Electron capture from He⁺ (n = 3) into N⁶⁺ (n = 8)

An electron in ℝ³ has H = −½Δ − 7/r_A − 2/r_B in atomic units, with A and B fixed R apart. In ξ = (r_A+r_B)/R and η = (r_B−r_A)/R, the level 8kδ of NHe⁸⁺ has axial angular momentum m = 2, no node in ξ and 5 nodes in η, and 9lδ has one more in η (the names are those of the united atom). How close do their energies E come for 20 ≤ R ≤ 30?

Bounds are rounded outwards (lower ones down, upper ones up). Percentages and the tables' bounds on the gap come from the printed numbers.

A's n = 8 parabolic state with n₁ = 0, n₂ = 5 has E ≈ −49/128 − 2/R − 120/(7R²) − 5568/(49R³), and B's n = 3 state with n₂ = 0 has E ≈ −2/9 − 7/R + 63/R³. To order 1/R these uncertified curves meet at 5/(185/1152) = 31.1, and with all their terms at 25.2. Their combinations have 5 + 0 = 5 or 6 nodes in η.

With E = −2p²/R², 2r_Ar_B(H−E) is the sum of X = −∂(ξ²−1)∂ + 4/(ξ²−1) + p²(ξ²−1) − 9Rξ on ξ > 1 and Y = −∂(1−η²)∂ + 4/(1−η²) + p²(1−η²) − 5Rη on |η| < 1. Both levels use X's lowest eigenvalue α, with Y's sixth or seventh β. Those never coincide, so 8kδ and 9lδ can't cross. As α + β grows with p and vanishes at a level, the level is above a trial energy exactly when α + β > 0 there. On Laguerre and Legendre series, X and Y are diagonal plus a sum of squares. Dropping the squares beyond a cut gives exact floors under α and β, and zeroing the coefficients beyond it gives ceilings.
At R = 26 and p = 12.9, 8kδ has α ≤ −184 and β ≤ 183, so α + β ≤ −1, and 9lδ has α ≥ −184.4 and β ≥ 184.6, so α + β ≥ 0.2. In Y, 166.4(1−η²) − 130.0η crests at η = −0.39 with the value 191.8, 9.1 above 8kδ's β ≈ 182.7, so the electron has to tunnel from B to A.

At 26, cuts at N Laguerre and L Legendre terms give:
N | L | 8kδ | 9lδ | apart by at least | time
2 | 12 | [−0.982, −0.491] | [−0.786, −0.450] | overlap | 10 ms
2 | 14 | [−0.635, −0.492] | [−0.589, −0.473] | overlap | 9 ms
2 | 16 | [−0.532, −0.493] | [−0.515, −0.486] | overlap | 10 ms
3 | 18 | [−0.5007, −0.4965] | [−0.4925, −0.4907] | 0.004 | 10 ms
3 | 20 | [−0.49743, −0.49697] | [−0.49149, −0.49098] | 0.00548 | 10 ms
4 | 23 | [−0.49703, −0.49701] | [−0.49104, −0.49103] | 0.00597 | 10 ms

From 20 to 30 the two trade places. The last column has each one's probability (uncertified) of being on B's side of the crest in Y's potential.
R | 8kδ | 9lδ | gap ≤ | on B
20 | [−0.580, −0.579] | [−0.538, −0.537] | 0.043 | 0.78, 0.27
24 | [−0.519, −0.518] | [−0.507, −0.506] | 0.013 | 0.72, 0.28
25 | [−0.5070, −0.5069] | [−0.4990, −0.4989] | 0.0081 | 0.59, 0.40
26 | [−0.497020, −0.497019] | [−0.491034, −0.491033] | 0.00599 | 0.29, 0.71
27 | [−0.4898, −0.4897] | [−0.4821, −0.4820] | 0.0078 | 0.07, 0.93
28 | [−0.484, −0.483] | [−0.473, −0.472] | 0.012 | 0.02, 0.98
30 | [−0.475, −0.474] | [−0.456, −0.455] | 0.020 | <0.01, 0.99

A table says nothing between its rows, but the product RE falls as R grows, by the virial theorem. So on a stretch [x, y] the gap is at least (y × 9lδ's floor at y − x × 8kδ's ceiling at x)/y. For instance,
on [29, 30], (29×0.478 − 30×0.456)/30 ≥ 0.00606;
on [28.27, 29], (28.27×0.482 − 29×0.465)/29 ≥ 0.00486;
on [27.74, 28.27], (27.74×0.4853 − 28.27×0.4705)/28.27 ≥ 0.00570;
on [26.09, 26.24], (26.09×0.4962 − 26.24×0.489)/26.24 ≥ 0.00436;
on [25.95, 26.09], (25.95×0.4974 − 26.09×0.4903)/26.09 ≥ 0.00443;
on [25.8, 25.95], (25.8×0.4987 − 25.95×0.4915)/25.95 ≥ 0.00431;
on [21.1, 22.5], (21.1×0.56 − 22.5×0.518)/22.5 ≥ 0.00715;
on [20, 21.1], (20×0.579 − 21.1×0.529)/21.1 ≥ 0.0198.
22 stretches prove a gap of at least 0.00400, 45 stretches (0.7 s) prove 0.00550, and 104 stretches (1.8 s) prove 0.00590. So the least gap is in [0.00590, 0.00599], which fixes it to 1.5%; its top end is 2.7% of He⁺'s n = 3 binding energy.

The slopes of the two series differ by 5/R² − 34.3/R³ − 530/R⁴ = 0.00429 at R = 26.0. With that, Landau–Zener theory (no bound) gives even odds of capture in one passage at the radial speed π(0.00599)²/(2 ln 2 × 0.00429) = 0.019.